Kerr modes with frequency doubling on an infinite chain of period two

The a are boson annihilation operators, with no limit on the numbers n = a†a. H is the sum of h over all shifts of the site numbers by multiples of 2. Enclose the ground-state energy per cell, e₀, for
  (a) h = −2a₁†a₁ + 4a₂†a₂ + 3a₁†²a₁² + 3a₂†²a₂² − (4a₁² + 6a₂² + 2a₂†²a₁ + 2a₃†²a₂ + h.c.)
  (b) h = −8a₁†a₁ + 4a₂†a₂ + 2a₁†²a₁² + 2a₂†²a₂² − (2a₁² + 2a₂² + a₂†²a₁ + 2a₃†²a₂ + h.c.)
  (c) h = 4a₁†a₁ + a₂†a₂ + a₁†²a₁² + 3a₂†²a₂² − (3a₁² + 4a₂² + 3a₂†²a₁ + 2a₃†²a₂ + h.c.)
  (d) h = a₁†a₁ + a₂†a₂ + a₁†²a₁² + a₂†²a₂² − (2a₁² + 4a₂² + a₂†²a₁ + a₃†²a₂ + h.c.)

Bounds are rounded outwards (lower ones down, upper ones up). Percentages come from the rounded numbers as printed.

(a) With |A|² = A†A, put each term that changes the n's into a square:
  |2a₁ − a₂²|² = 4a₁†a₁ + a₂†²a₂² − (2a₂†²a₁ + h.c.)
  |2a₂ − a₃²|² = 4a₂†a₂ + a₃†²a₃² − (2a₃†²a₂ + h.c.)
  (2/7)|−7 + 2a₁²|² = 14 + (8/7)a₁†²a₁² − (4a₁² + h.c.)
  2|−3 + a₂²|² = 18 + 2a₂†²a₂² − (6a₂² + h.c.)
Since a†²a² = n(n − 1), what is left, up to shifts, is −32 and a function of each whole number n:
  (6/7)n₁(n₁ − 1) − 6n₁ ≥ −96/7, at n₁ = 4
  nothing on site 2
The squares are nonnegative, so adding all this gives e₀ ≥ −320/7 ≥ −45.7143.

For an upper bound, take coherent states with α = (1.8, 1.8) in every cell, which replace each a and a† by its α. Then ⟨h⟩ = −2·3.24 + 4·3.24 + 3·10.4976 + 3·10.4976 − 8·3.24 − 12·3.24 − 4·5.832 − 4·5.832 = −41.9904.

Hence −45.7143 ≤ e₀ ≤ −41.9904, a gap of 8.9% of the trial energy's depth below the vacuum (at 0).

(b) Take
  (1/20)|5a₁ − 4a₂²|² = (5/4)a₁†a₁ + (4/5)a₂†²a₂² − (a₂†²a₁ + h.c.)
  (2/3)|3a₂ − a₃²|² = 6a₂†a₂ + (2/3)a₃†²a₃² − (2a₃†²a₂ + h.c.)
  (2/5)|−5 + a₁²|² = 10 + (2/5)a₁†²a₁² − (2a₁² + h.c.)
  (1/5)|−5 + 2a₂²|² = 5 + (4/5)a₂†²a₂² − (2a₂² + h.c.)
What is left, up to shifts, is −15 and
  (14/15)n₁(n₁ − 1) − (37/4)n₁ ≥ −331/12, at n₁ = 5
  (2/5)n₂(n₂ − 1) − 2n₂ ≥ −18/5, at n₂ = 3
So e₀ ≥ −2771/60 ≥ −46.1834.

For an upper bound, take coherent states with α = (2.2, 1.6) in every cell. Then ⟨h⟩ = −8·4.84 + 4·2.56 + 2·23.4256 + 2·6.5536 − 4·4.84 − 4·2.56 − 2·5.632 − 4·7.744 = −40.3616.

Hence −46.1834 ≤ e₀ ≤ −40.3616, a gap of 14% of the trial energy's depth below the vacuum (at 0).

(c) Take
  (3/2)|2a₁ − a₂²|² = 6a₁†a₁ + (3/2)a₂†²a₂² − (3a₂†²a₁ + h.c.)
  (1/2)|4a₂ − a₃²|² = 8a₂†a₂ + (1/2)a₃†²a₃² − (2a₃†²a₂ + h.c.)
  (3/8)|−8 + a₁²|² = 24 + (3/8)a₁†²a₁² − (3a₁² + h.c.)
  (4/5)|−5 + a₂²|² = 20 + (4/5)a₂†²a₂² − (4a₂² + h.c.)
What is left, up to shifts, is −44 and
  (1/8)n₁(n₁ − 1) − 2n₁ ≥ −9, at n₁ = 8
  (7/10)n₂(n₂ − 1) − 7n₂ ≥ −21, at n₂ = 5
So e₀ ≥ −74.

For an upper bound, take coherent states with α = (2.8, 2.2) in every cell. Then ⟨h⟩ = 4·7.84 + 4.84 + 61.4656 + 3·23.4256 − 6·7.84 − 8·4.84 − 6·13.552 − 4·17.248 = −68.1216.

Hence −74 ≤ e₀ ≤ −68.1216, a gap of 8.6% of the trial energy's depth below the vacuum (at 0).

(d) Take
  (1/3)|3a₁ − a₂²|² = 3a₁†a₁ + (1/3)a₂†²a₂² − (a₂†²a₁ + h.c.)
  (1/2)|2a₂ − a₃²|² = 2a₂†a₂ + (1/2)a₃†²a₃² − (a₃†²a₂ + h.c.)
  (1/3)|−6 + a₁²|² = 12 + (1/3)a₁†²a₁² − (2a₁² + h.c.)
  (4/7)|−7 + a₂²|² = 28 + (4/7)a₂†²a₂² − (4a₂² + h.c.)
What is left, up to shifts, is −40 and
  (1/6)n₁(n₁ − 1) − 2n₁ ≥ −7, at n₁ = 6
  (2/21)n₂(n₂ − 1) − n₂ ≥ −22/7, at n₂ = 6
So e₀ ≥ −351/7 ≥ −50.1429.

For an upper bound, take coherent states with α = (2.4, 2.6) in every cell. Then ⟨h⟩ = 5.76 + 6.76 + 33.1776 + 45.6976 − 4·5.76 − 8·6.76 − 2·16.224 − 2·14.976 = −48.1248.

Hence −50.1429 ≤ e₀ ≤ −48.1248, a gap of 4.2% of the trial energy's depth below the vacuum (at 0).